Bounds on ground-state correlations in the Hubbard model on the three-leg ladder at n = 1

Spin-½ electrons move on an infinite one-dimensional lattice with sites A, B and C in each cell. Each cell's bonds, with the far end's cell offset in brackets, are of three types:
  α (legs): A–A(1), C–C(1), with t = 1
  β (legs): B–B(1), with t = 1
  γ (rungs): A–B, B–C, with t = 0.5
Coordination numbers are 3 for A and C, and 4 for B.

  H = −Σ_bonds t T_ij + Σ_sites (U/2) q_i²,

with T_ij = Σ_σ (c†_iσ c_jσ + h.c.) and q_i = n_i − 1. Here U = 1. There is n = 1 electron per site, and e is the ground-state energy per site. What can be proved about ⟨q(B0)²⟩ and ⟨T(A0,B0)⟩ and about other local means, in any ground state averaged over the translations and point symmetries of H? Sites are named by position, so B1 is site B of cell 1.

Bounds and proved ranges are rounded outwards (lower ends down, upper ends up). Percentages and ratios come from the printed numbers.

Averaging also over spin rotations and the particle–hole symmetry changes none of the means bounded here. The state's expectation values (moments) have the given density, and obey four more kinds of constraint. Minimizing and maximizing a mean over all symmetric moments that do so is a semidefinite program, whose dual certifies the range.

Positivity: ⟨O†O⟩ ≥ 0 for every O on one bond, and for all linear combinations of the following. Operators are taken from windows: those of radius 0 and 1, counted in bonds, around the sites A0 B0 A1 B1 A2 B2 A3 B3 hold 8 and 16 sites. The largest supplies c_i; b_i. That of radius 0 supplies S_i; {n_i, n_i²}; c_i c_i; c†_i c_j; c_i c_j; q_i c_j; S_i c_j; c†_i c_j c_j; S_i S_j. Here a pair i, j is a bond; b_iσ = (2n_i,−σ − 1)c_iσ; S is the spin. Adjoints and all spin components are included. Positivity is also imposed for all O on the sites A0 B0 A1 B1. These involve 809 moments and give e ≥ −1.1478.

Energy: a ground state lies below every trial state. Uncorrelated sites, filled at random so as to minimize just the on-site terms, have energy 0. A Hartree–Fock state with no appreciable local spins and about equal densities on equivalent sites gives e ≤ −1.0768. Matrix-product states of bond dimension 16, 40 and 100 give e ≤ −0.8577, −0.9765 and −1.0476. So the moments' energy is held below −1.0768.

Stationarity: ⟨[H, O]⟩ = 0 for every number-conserving O. A search among O of low degree gave 16 independent equations with no new moments, raising the bound to −1.1465. Of four simple examples, the three most violated without stationarity follow. We write P_ij = c†_i↑ c†_i↓ c_j↓ c_j↑ + h.c., X_ij = Σ_σ (c†_iσ c_jσ + h.c.)(n_i,−σ − ½), Y_ij = Σ_σ (c†_iσ c_jσ + h.c.)(n_i,−σ − n_j,−σ)², S_ij = ½ c†_i σ c_j + h.c. (σ being the Pauli matrices) and R_kij = c†_k↑ c†_k↓ (c_i↓ c_j↑ + c_j↓ c_i↑) + h.c.
O = Σ_σ (n_i,−σ − ½) c†_iσ c_jσ − h.c., with i = B2, j = B1, gives after merging equivalent terms
  −1 + 2⟨q(B1)²⟩ + ⟨X(B2,A1)⟩ − ⟨q(B1) q(B2)⟩ + 4⟨S(B1)·S(B2)⟩ + 2⟨P(B1,B2)⟩ + 0.5⟨Y(B1,B2)⟩ + ⟨X(B0,B2)⟩ − 0.5⟨q(B2) T(B1,A2)⟩ + 2⟨S(B2)·S(B1,A2)⟩ + ⟨R(B2,B1,A2)⟩ − 0.5⟨q(B2) T(B1,B3)⟩ + 2⟨S(B2)·S(B1,B3)⟩ + ⟨R(B2,B1,B3)⟩ = 0.
From the best trial state's unrounded means these terms are about −1.00, 1.00, 0.00, 0.18, −0.53, 0.35, 0.40, 0.00, 0.05, −0.15, 0.10, 0.18, −0.53 and 0.35, with sum 0.40. Without stationarity, the moments found at the lowest and highest ⟨q(B0)²⟩ make it −1.55 and 1.41.
O = Σ_σ (n_i,−σ − ½) c†_iσ c_jσ − h.c., with i = B0, j = A0, gives after merging equivalent terms
  −0.5 + ⟨q(B0)²⟩ − 0.5⟨q(A0) q(B0)⟩ + 2⟨S(A0)·S(B0)⟩ + ⟨P(A0,B0)⟩ + 0.5⟨Y(A0,B0)⟩ + 2⟨X(B1,A0)⟩ − 0.25⟨q(B0) T(A0,C0)⟩ + ⟨S(B0)·S(A0,C0)⟩ + 0.5⟨R(B0,A0,C0)⟩ − ⟨q(B0) T(A0,B1)⟩ + 4⟨S(B0)·S(A0,B1)⟩ + 2⟨R(B0,A0,B1)⟩ = 0.
From the best trial state's unrounded means these terms are about −0.50, 0.50, 0.01, −0.02, 0.01, 0.08, 0.00, 0.01, −0.02, 0.01, 0.10, −0.29 and 0.19, with sum 0.08. Without stationarity, the moments found at the lowest and highest ⟨q(B0)²⟩ make it −0.23 and 0.25.
O = Σ_σ (n_i,−σ − ½) c†_iσ c_jσ − h.c., with i = A2, j = A1, gives after merging equivalent terms
  −1 + 2⟨q(A1)²⟩ − ⟨q(A1) q(A2)⟩ + 4⟨S(A1)·S(A2)⟩ + 2⟨P(A1,A2)⟩ + 0.5⟨Y(A1,A2)⟩ + 0.5⟨X(A1,B2)⟩ + ⟨X(A0,A2)⟩ − 0.25⟨q(A2) T(A1,B2)⟩ + ⟨S(A2)·S(A1,B2)⟩ + 0.5⟨R(A2,A1,B2)⟩ − 0.5⟨q(A2) T(A1,A3)⟩ + 2⟨S(A2)·S(A1,A3)⟩ + ⟨R(A2,A1,A3)⟩ = 0.
From the best trial state's unrounded means these terms are about −1.00, 1.00, 0.19, −0.57, 0.38, 0.42, 0.00, 0.00, 0.03, −0.08, 0.05, 0.19, −0.57 and 0.38, with sum 0.42. Without stationarity, the moments found at the lowest and highest ⟨q(B0)²⟩ make it −0.02 and −0.02.

Stability: the state is a ground state of H − μN for some chemical potential μ, so ⟨O†[H − μN, O]⟩ ≥ 0. This is imposed for linear combinations of one-site operators from the window of radius 0. Particle–hole symmetry allows μ = 0, so they may add or remove particles. For Hermitian O it is the sum rule ⟨[O, [H, O]]⟩ ≥ 0:
  O = q(B0) gives ⟨T(A0,B0)⟩ + 2⟨T(B0,B1)⟩ ≥ 0.

The table has the proved ranges as constraints are added, and then as some are weakened again.
constraints | ⟨q(B0)²⟩ | ⟨T(A0,B0)⟩ | seconds
single bonds and energy | 0.000 to 1.000 | −2.000 to 2.000 | <0.1
positivity and energy | 0.172 to 0.683 | −0.064 to 0.708 | 4
+ stationarity | 0.288 to 0.557 | −0.060 to 0.695 | 4
+ stability | 0.292 to 0.542 | −0.060 to 0.695 | 4
no energy ceiling | 0.253 to 0.558 | −0.193 to 0.842 | 5
no energy ceiling and no stability | 0.000 to 1.000 | −1.395 to 1.395 | 3
For ⟨q(B0)²⟩, stationarity narrows the range by 47%, and stability then narrows it by 7.1%. With no ceiling it is 1.2 times as wide, and there stability cuts 70% of the range. For ⟨T(A0,B0)⟩, stationarity narrows the range by 2.2%. With no ceiling it is 1.4 times as wide, and there stability cuts 63% of the range.

With all constraints, the proved ranges are these, beside uncertified values.
mean | bonds apart | proved range | best trial state
⟨q(B0)²⟩ | 0 | 0.292 to 0.542 | 0.500
⟨q(A0)²⟩ | 0 | 0.337 to 0.512 | 0.500
⟨T(A0,B0)⟩ | 1 | −0.060 to 0.695 | 0.325
⟨T(B0,B1)⟩ | 1 | 0.860 to 1.323 | 1.191
⟨T(A0,A1)⟩ | 1 | 1.075 to 1.322 | 1.232
⟨S(A0)·S(B0)⟩ | 1 | −0.200 to 0.090 | −0.010
⟨S(A0)·S(A1)⟩ | 1 | −0.288 to −0.082 | −0.142
⟨S(B0)·S(B1)⟩ | 1 | −0.316 to −0.017 | −0.133
⟨S(A0)·S(B1)⟩ | 2 | −0.196 to 0.126 | 0.000
⟨S(B0)·S(B2)⟩ | 2 | −0.369 to 0.250 | 0.000
⟨S(A0)·S(A2)⟩ | 2 | −0.192 to 0.189 | 0.000
⟨q(A0) q(A1)⟩ | 1 | −0.291 to −0.034 | −0.190
⟨q(A0) q(B0)⟩ | 1 | −0.195 to 0.161 | −0.013
⟨q(B0) q(B1)⟩ | 1 | −0.336 to 0.032 | −0.177
⟨P(B0,B1)⟩ | 1 | −0.017 to 0.288 | 0.177
⟨P(A0,B0)⟩ | 1 | −0.126 to 0.157 | 0.013

The sign of the spin correlation is antiferromagnetic for ⟨S(A0)·S(A1)⟩ and ⟨S(B0)·S(B1)⟩, and left open for ⟨S(A0)·S(B0)⟩, ⟨S(A0)·S(B1)⟩, ⟨S(B0)·S(B2)⟩ and ⟨S(A0)·S(A2)⟩. The energy itself is known to 6.5% of the 1.0768 gained over the uncorrelated sites: −1.1465 ≤ e ≤ −1.0768.